Moment hierarchy for the spin-1/2 Heisenberg model on a partly bond-decorated kisrhombille lattice, J = (1, 0.5, 0.5, 0.2)

Spins 1/2 sit on the infinite kisrhombille lattice with an extra site on each bond of one kind. Its 2D cell has twelve sites (A, B1, B2, C1 to C3, D1 to D6), and D6(1,0) is D6 shifted by (1,0) cells. Each cell's 24 bonds form four symmetry classes:
class 1, J₁ = 1: B1–D1, B1–D2, B1–D4, B2–D3, B2–D5, B2–D6(1,0) (making three-arm stars)
class 2, J₂ = 0.5: A–D1(0,−1), A–D2(1,−1), A–D3(0,−1), A–D4, A–D5, A–D6 (making six-arm stars)
class 3, J₃ = 0.5: B1–C1, B1–C2, B1–C3(−1,1), B2–C1(1,0), B2–C2, B2–C3 (original bonds, making a connected net)
class 4, J₄ = 0.2: A–C1, A–C1(1,−1), A–C2, A–C2(0,−1), A–C3, A–C3(−1,0) (original bonds, making a connected net)
H = Σ J Sᵢ·Sⱼ counts each bond once, with ħ = 1. Bound the ground-state energy per site, e.

Bounds and proved ranges are rounded outwards (lower ends down, upper ends up), and a tiny safety margin can shift even round values. Gaps and percentages come from the printed numbers.

Let c₁, c₂, c₃, c₄ be the means of ⟨S·S⟩ over each class. Then e = 0.5 c₁ + 0.25 c₂ + 0.25 c₃ + 0.1 c₄. Squares give a first bound. Their four-spin terms cancel by S×S = iS, and an unbonded pair is given its extreme S·S.
Let S be A's spin, and L₂ the sum over D1(0,−1), D2(1,−1), D3(0,−1), D4, D5, D6 and L₄ the sum over C1, C1(1,−1), C2, C2(0,−1), C3, C3(−1,0). For U = −4.97 S − 0.5 L₂ − 0.19 L₄ + iS×(L₂ + 0.37 L₄) and V = 2.48 + S·(L₂ + 0.37 L₄),
  0 ≤ U†·U + V² = 24.676075 + 17.87 S·L₂ + 7.1241 S·L₄ + L₂² + 0.745 L₂·L₄ + 0.138775 L₄².
On average S·L₂ = 6c₂, S·L₄ = 6c₄, L₂² ≤ 12, L₂·L₄ ≤ 9 and L₄² ≤ 12, so 107.22 c₂ + 42.7446 c₄ ≥ −45.046375.
Let S be B1's spin, and L₁ the sum over D1, D2, D4 and L₃ the sum over C1, C2, C3(−1,1). For U = −3.03 S − 0.5 L₁ − 0.23 L₃ + iS×(L₁ + 0.45 L₃) and V = 1.52 + S·(L₁ + 0.45 L₃),
  0 ≤ U†·U + V² = 9.196075 + 10.13 S·L₁ + 5.0793 S·L₃ + L₁² + 0.905 L₁·L₃ + 0.204775 L₃².
On average S·L₁ = 3c₁, S·L₃ = 3c₃, L₁² ≤ 3.75, L₁·L₃ ≤ 2.25 and L₃² ≤ 3.75, so 30.39 c₁ + 15.2379 c₃ ≥ −2520037/160000.
Multiplying by 0.002332 and 0.01645 and adding gives e ≥ −0.36414 + R, with the remainder R = 0.00009 c₁ − 0.00004 c₂ − 0.00067 c₃ + 0.00032 c₄ (rounded away from zero). Since c₁ ≥ −3/4, c₂ ≤ 1/4, c₃ ≤ 1/4 and c₄ ≥ −3/4, R ≥ −0.00049. So e ≥ −0.3647.

Any state bounds e from above. These repeat a unit along the given cell vectors, perhaps with commuting or disjoint gates on top, so that interval arithmetic can evaluate them on the infinite lattice.
optimized unit | repeated by | e ≤
twelve unentangled spins | (1,0) (0,1) | −0.275 + 10⁻⁶
twelve spins with 24 commuting gates exp(−iθSᶻSᶻ), one a bond, in local axes | (1,0) (0,1) | −0.3500
one 12-site cluster | (1,0) (0,1) | −0.3412
one 12-site cluster joined by three 4-site gates | (1,0) (0,1) | −0.3516

The matrix ⟨P†Q⟩ over any list of operators is positive semidefinite in every state. A ground state averaged over symmetries keeps its energy, so entries can be equated under translations and 12 point operations, and many vanish or coincide by spin symmetries and time reversal. Optimizing over the remaining entries, or moments, is a semidefinite program, whose dual certificate is verified in interval arithmetic. Lists are centred on A, B1, C1 and D1, with 1 included, and reach is the sum of an operator's sites' distances from the centre, in bonds. For example, with A, D4, C1 as sites 0 to 2, the matrix's real part, summed over components, includes
P \ Q | S₀ | S₁ | S₂ | iS₀×S₁ | iS₀×S₂
S₀ | 3/4 | c₂ | c₄ | −c₂ | −c₄
S₁ | c₂ | 3/4 | ⟨S₁·S₂⟩ | c₂ | 0
S₂ | c₄ | ⟨S₁·S₂⟩ | 3/4 | 0 | c₄
iS₀×S₁ | −c₂ | c₂ | 0 | 3/8 − (1/2)c₂ | (1/2)⟨S₁·S₂⟩
iS₀×S₂ | −c₄ | 0 | c₄ | (1/2)⟨S₁·S₂⟩ | 3/8 − (1/2)c₄

rung | operators added (how many at each centre) | moments | e ≥ | relative gap to −0.3516 | uncertified c₁, c₂, c₃, c₄ | seconds
1 | Sᵢ to reach 1 (13+7+5+3) | 18 | −0.8251 | 135% | −0.750, −0.750, −0.750, −0.750 | <0.1
2 | Sᵢ to reach 2 (25+13+29+17) | 66 | −0.8251 | 135% | −0.750, −0.750, −0.750, −0.750 | <0.1
3 | Sᵢ·Sⱼ on bonds to reach 1 (12+6+4+2) | 66 | −0.5220 | 48% | −0.503, −0.470, −0.441, −0.429 | <0.1
4 | Sᵢ×Sⱼ on bonds to reach 3 (36+18+36+18) | 283 | −0.3886 | 11% | −0.402, −0.344, −0.296, −0.279 | 0.1
5 | rank-2 SᵢSⱼ on bonds to reach 1 (12+6+4+2) | 283 | −0.3886 | 11% | −0.402, −0.344, −0.296, −0.279 | 0.1
6 | products of spins two steps apart to reach 2 (234+63+90+45) | 1314 | −0.3581 | 1.8% | −0.381, −0.307, −0.263, −0.249 | 1
7 | Sᵢ to reach 3 (85+43+45+29); Sᵢ·Sⱼ on bonds to reach 5 (120+60+72+44); rank-2 SᵢSⱼ on bonds to reach 3 (36+18+36+18); three-spin products to reach 3 (360+108+152+68) | 3969 | −0.3563 | 1.3% | −0.379, −0.302, −0.263, −0.251 | 24
Rank 2 is the symmetric traceless part of the tensor product, and pairs two steps apart get all three products. Three-spin products live on connected triples, as Sᵢ(Sⱼ·Sₖ) and Sᵢ·(Sⱼ×Sₖ). The levels of a six-arm star require 6c₂ ≥ −2, but rungs 1, 2, 3, 4 and 5 have −4.500, −4.500, −2.820, −2.064 and −2.064. Rung 6 has −1.842.

Starting from rung 6's −0.3581, each group of operators is either dropped or extended by one shell, and the extensions' gains were used to choose rung 7:
operators | e ≥ if dropped | next reach (how many) | moments | e ≥ if extended
Sᵢ | −0.3606 | 3 (85+43+45+29) | 1404 | −0.3577
Sᵢ·Sⱼ on bonds | −0.3581 | 3 (36+18+36+18) | 1647 | −0.3580
Sᵢ×Sⱼ on bonds | −0.3606 | 5 (120+60+72+44) | 2993 | −0.3579
rank-2 SᵢSⱼ on bonds | −0.3581 | 3 (36+18+36+18) | 1647 | −0.3581
products of spins two steps apart | −0.3886 | not run | – | –
three-spin products | absent | 2 (264+60+24+4) | 1314 | −0.3577
Dropping products of spins two steps apart costs most, 0.0305 or 469% of that rung's gap. Adding Sᵢ·Sⱼ on bonds gained 0.3031 at first, but none of that is lost by dropping them now.

Rung 7 raises the −0.3647 worked out above to −0.3563, with a separate certificate that isn't printed. So −0.3563 ≤ e ≤ −0.3516, which is 0.0766 to 0.0813 below the unentangled state's −0.275. Quantum Monte Carlo on 768 sites at temperature 1/40 gives an uncertified −0.3545 ± 0.0001, 38% of the way from the lower bound to the upper. Minimizing and maximizing a mean under rung 6 and e ≤ −0.3516 bounds it too.
symmetry-averaged mean | rung 7, uncertified | best trial state | proved range
c₁ | −0.379 | −0.380 | −0.408 to −0.336
c₂ | −0.302 | −0.295 | −0.328 to −0.257
c₃ | −0.263 | −0.255 | not run
c₄ | −0.251 | −0.240 | −0.305 to −0.163 (valid, but the solve stopped short)
S·S on A–B1 (2 steps) | 0.184 | not run | 0.117 to 0.224
S·S on A–A(1,0) (2 steps) | 0.193 | not run | ≥ 0.023
S·S on A–D1 (3 steps) | −0.208 | not run | −0.296 to −0.084
S·S on A–C1(1,0) (3 steps) | −0.219 | not run | not run
S·S on A–B1(1,0) (4 steps) | 0.167 | not run | not run

At other values of the spin S, rung 6 and a state with commuting gates, its repeating unit and angles chosen afresh for each row, give these bounds, beside the rung's uncertified means, all divided by S²:
S | e/S² ≥ | e/S² ≤ | relative gap | c₁ | c₂ | c₃ | c₄ | S·S on A–B1
1 | −1.2608 | −1.2394 | 1.7% | −1.25 | −1.10 | −1.04 | −1.00 | 0.85
3/2 | −1.2058 | −1.1908 | 1.3% | −1.16 | −1.07 | −1.03 | −1.00 | 0.90
2 | −1.1787 | −1.1673 | 0.98% | −1.12 | −1.05 | −1.02 | −1.00 | 0.92
5/2 | −1.1626 | −1.1534 | 0.80% | −1.10 | −1.04 | −1.02 | −1.00 | 0.94
3 | −1.1520 | −1.1443 | 0.67% | −1.08 | −1.03 | −1.02 | −1.00 | 0.95